Exactly solvable pieces for the spin-1/2 Heisenberg model on a six-coordinated tetragonal net, J = (−1/2, 1, 1)

Spins 1/2 sit on an infinite six-coordinated tetragonal net. Its 3D cell has four sites (A1 to A4), and A4(0,0,−1) is A4 shifted by (0,0,−1) cells. Each cell's twelve bonds form three symmetry classes:
class 1, J₁ = −1/2: A1–A2, A1–A3, A2–A4(0,0,−1), A3–A4 (making chains)
class 2, J₂ = 1: A1–A4(0,−1,0), A1–A4(0,−1,−1), A2–A3(1,0,0), A2–A3(1,0,−1) (making chains)
class 3, J₃ = 1: A1–A1(0,0,1), A2–A2(0,0,1), A3–A3(0,0,1), A4–A4(0,0,1) (making chains)
H = Σ J Sᵢ·Sⱼ counts each bond once, with ħ = 1. Bound the ground-state energy per site, e.

Decimal bounds are rounded outwards (lower ones down, upper ones up). Gaps and percentages come from the printed numbers.

Let cₖ be the mean of ⟨S·S⟩ over class k. The classes have 1, 1 and 1 bonds per site, so e = −(1/2)c₁ + c₂ + c₃. An operator inequality on a small piece, averaged over its symmetry copies, constrains c₁, c₂ and c₃ in any state. Minimizing e under such constraints gives a lower bound. A piece's sites are numbered as listed, and a sum of spins shares its letter with its quantum number.

Single bonds allow −3/4 ≤ c₁, c₂, c₃ ≤ 1/4, so e ≥ −13/8, with the optimum c = (1/4, −3/4, −3/4).

Stars.
(a) On the four-arm star {A1, A1(0,0,1), A1(0,0,−1), A4(0,−1,0), A4(0,−1,−1)}, K = S₂+S₃+S₄+S₅ and T = S₁+K give S₁·K = (1/2)T(T+1) − (1/2)K(K+1) − 3/8, with minimum −3/2 at (K, T) = (2, 3/2) (next −1 at (1, 1/2), then 0 at (0, 1/2)). Its bonds 1–4, 1–5 (class 2) and 1–2, 1–3 (class 3) give 2c₂ + 2c₃ ≥ −3/2, which the last optimum's −3 violates.
By c₁ ≤ 1/4 and (a), e = (1/2)(−c₁) + (1/2)(2c₂ + 2c₃) ≥ −1/8 − 3/4 = −7/8, now at c = (1/4, −1/2, −1/4).

Simplices.
(b) On the triangle {A1, A1(0,0,1), A4(0,−1,0)}, T = S₁+S₂+S₃ gives S₁·S₂ + S₁·S₃ + S₂·S₃ = (1/2)T(T+1) − 9/8, with minimum −3/4 at T = 1/2 (next 3/4 at 3/2). Its bonds 1–3, 2–3 (class 2) and 1–2 (class 3) give 2c₂ + c₃ ≥ −3/4, which the last optimum's −5/4 violates.
The new optimum also rests on a piece of an earlier kind.
(c) On the two-arm star {A1, A1(0,0,1), A1(0,0,−1)}, K = S₂+S₃ and T = S₁+K give S₁·K = (1/2)T(T+1) − (1/2)K(K+1) − 3/8, with minimum −1 at (K, T) = (1, 1/2) (next 0 at (0, 1/2), then 1/2 at (1, 3/2)). Its two bonds of class 3 give 2c₃ ≥ −1, which the last optimum's −1/2 satisfies.
By c₁ ≤ 1/4, (c) and (b), e = (1/2)(−c₁) + (1/4)(2c₃) + (1/2)(2c₂ + c₃) ≥ −1/8 − 1/4 − 3/8 = −3/4, now at c = (1/4, −1/8, −1/2).

Complete multipartite pieces gain nothing, as c = (1/4, −1/8, −1/2) still satisfies both inequalities kept for these pieces: 2c₁ + 2c₃ ≥ −2, from equal weights on the square {A1, A2(0,0,1), A2, A1(0,0,1)} (opposite corners first); and 2c₂ + 2c₃ ≥ −2, from equal weights on the square {A1, A4(0,−1,0), A1(0,0,1), A4(0,−1,−1)} (opposite corners first).

Pieces with weighted inner bonds.
(d) On the 5-site piece {A1, A1(0,0,1), A1(0,0,−1), A4(0,−1,0), A4(0,−1,−1)}, K = S₄+S₅, L = S₂+S₃+K and T = S₁+L give 2S₁·L + S₄·S₅ = T(T+1) − L(L+1) + (1/2)K(K+1) − 3/2, with minimum −11/4 at (K, L, T) = (0, 1, 1/2) and (1, 2, 3/2) (next −7/4 at (1, 1, 1/2)). Its bonds 1–4, 1–5 (class 2) and 1–2, 1–3, 4–5 (class 3), counted with their weights, give 4c₂ + 5c₃ ≥ −11/4, which the last optimum's −3 violates.
(e) On the bow tie {A1, A1(0,0,1), A4(0,−1,0), A1(0,0,−1), A4(0,−1,−1)}, K = S₂+S₃, L = S₄+S₅, M = K+L and T = S₁+M give 2S₁·M + S₄·S₅ + S₂·S₃ = T(T+1) − M(M+1) + (1/2)L(L+1) + (1/2)K(K+1) − 9/4, with minimum −5/2 at (K, L, M, T) = (0, 1, 1, 1/2) and (1, 1, 2, 3/2) (next −3/2 at (0, 0, 0, 1/2) and (1, 1, 1, 1/2)), up to swapping like groups of sites. Its bonds 1–3, 1–5, 2–3, 4–5 (class 2) and 1–2, 1–4 (class 3), counted with their weights, give 6c₂ + 4c₃ ≥ −5/2, which the last optimum's −11/4 violates.
By c₁ ≤ 1/4, (d) and (e), e = (1/2)(−c₁) + (1/7)(4c₂ + 5c₃) + (1/14)(6c₂ + 4c₃) ≥ −1/8 − 11/28 − 5/28 = −39/56, now at c = (1/4, −3/28, −13/28).

Trial states give upper bounds.
Point the spins in a plane, with A1 at 0°, A2 at 30°, A3 at 315°, A4 at 270°, and turn them by 180°, 165° and 210° per cell along the three axes. Then c₁ = (1/8)cos 30° + (1/8)cos 45°, c₂ = (1/4)cos 105° and c₃ = (1/4)cos 150°, so e ≤ −0.3795.
Put the whole cell up, reversing with each step along the third axis. Then 1 of 4, 2 of 4 and 4 of 4 bonds are antiparallel, so c = (1/8, 0, −1/4) and e ≤ −5/16 = −0.3125.
On each antiparallel bond of class 2 or 3, with i up and j down, now apply exp(−2iθ SˣᵢSʸⱼ), and write s = sin θ, u = cos θ. These gates commute, and a partner of spin S shortens a site's mean spin by u^(2S). Summing 2S over a site's partners gives m = 3. With g = uᵐ⁻¹, a gated bond's ⟨S·S⟩ is multiplied by gᵢgⱼ + s(gᵢ + gⱼ), and any other's by u^(2S) for each partner that its ends don't share:
  c₁ = (1/8)u⁶
  c₂ = (1/8)u² − (1/8)u⁴ − (1/4)su²
  c₃ = −(1/4)u⁴ − (1/2)su²
At s = 0.35, c ≈ (0.0845, −0.0633, −0.3461) and e ≤ −0.4516.
Or isolate the braced squares {A1, A4(0,−1,0), A1(0,0,1), A4(0,−1,−1)} and {A2, A3(1,0,0), A2(0,0,1), A3(1,0,−1)}, repeated by (1,0,0), (0,1,0) and (0,0,2). Rotation-averaged ground states make all other bonds vanish. On {A1, A4(0,−1,0), A1(0,0,1), A4(0,−1,−1)}, K = S₃+S₄ and T = S₁+S₂+K give S₁·S₂ + S₁·K + S₂·K = (1/2)T(T+1) − (1/2)K(K+1) − 3/4, with minimum −7/4 at (K, T) = (1, 0). So e ≤ (−2 × 7/4)/8 = −7/16 = −0.4375.

Each row keeps the pieces above it, except in the last column. Gaps run from the exact fractions above to the −0.4516 of the gated state, relative to its magnitude.
pieces added | inequalities kept for these pieces (the strongest for each left side) | e ≥ | gap | e ≥ from these and single bonds
single bonds | 6 | −1.6250 | 260% | −1.6250
stars | 16 | −0.8750 | 94% | −0.8750
simplices | 1 | −0.7500 | 66% | −0.8750
complete multipartite pieces | 2 | −0.7500 | 66% | −1.1250
pieces with weighted inner bonds | 32 | −0.6965 | 54% | −0.6965
The last column also rests on:
  for simplices, e = (1/2)(−c₁) + (1/2)c₃ + (1/2)(2c₂ + c₃) ≥ −1/8 − 3/8 − 3/8 = −7/8
  for complete multipartite pieces, e = (1/2)(−c₁) + (1/2)(2c₂ + 2c₃) ≥ −1/8 − 1 = −9/8
Of the inequalities kept in all rows together, 44 aren't printed above, as no bound in the table needs them.

So −0.6965 ≤ e ≤ −0.4516. The gated state leaves slack 0.1655 in c₁ ≤ 1/4, 0.7663 in (d) and 0.7358 in (e). Multiplied by 1/2, 1/7 and 1/14, that is 34%, 45% and 21% of the gap of 0.2449. With e ≤ −0.4516, single bonds and the lettered inequalities force c₁ ≥ −0.240; −0.424 ≤ c₂ ≤ 0.174; −0.500 ≤ c₃ ≤ 0.097.

Varying J₃ alone needs no new inequality. The bound is then a broken line:
J₃ | optimal c | e ≥
0 to 1/2 | (1/4, −1/2, 1/4) | −5/8 + (1/4)J₃
1/2 to 2/3 | (1/4, −1/4, −1/4) | −3/8 − (1/4)J₃
2/3 to 5/4 | (1/4, −3/28, −13/28) | −13/56 − (13/28)J₃
5/4 to 2 | (1/4, −1/16, −1/2) | −3/16 − (1/2)J₃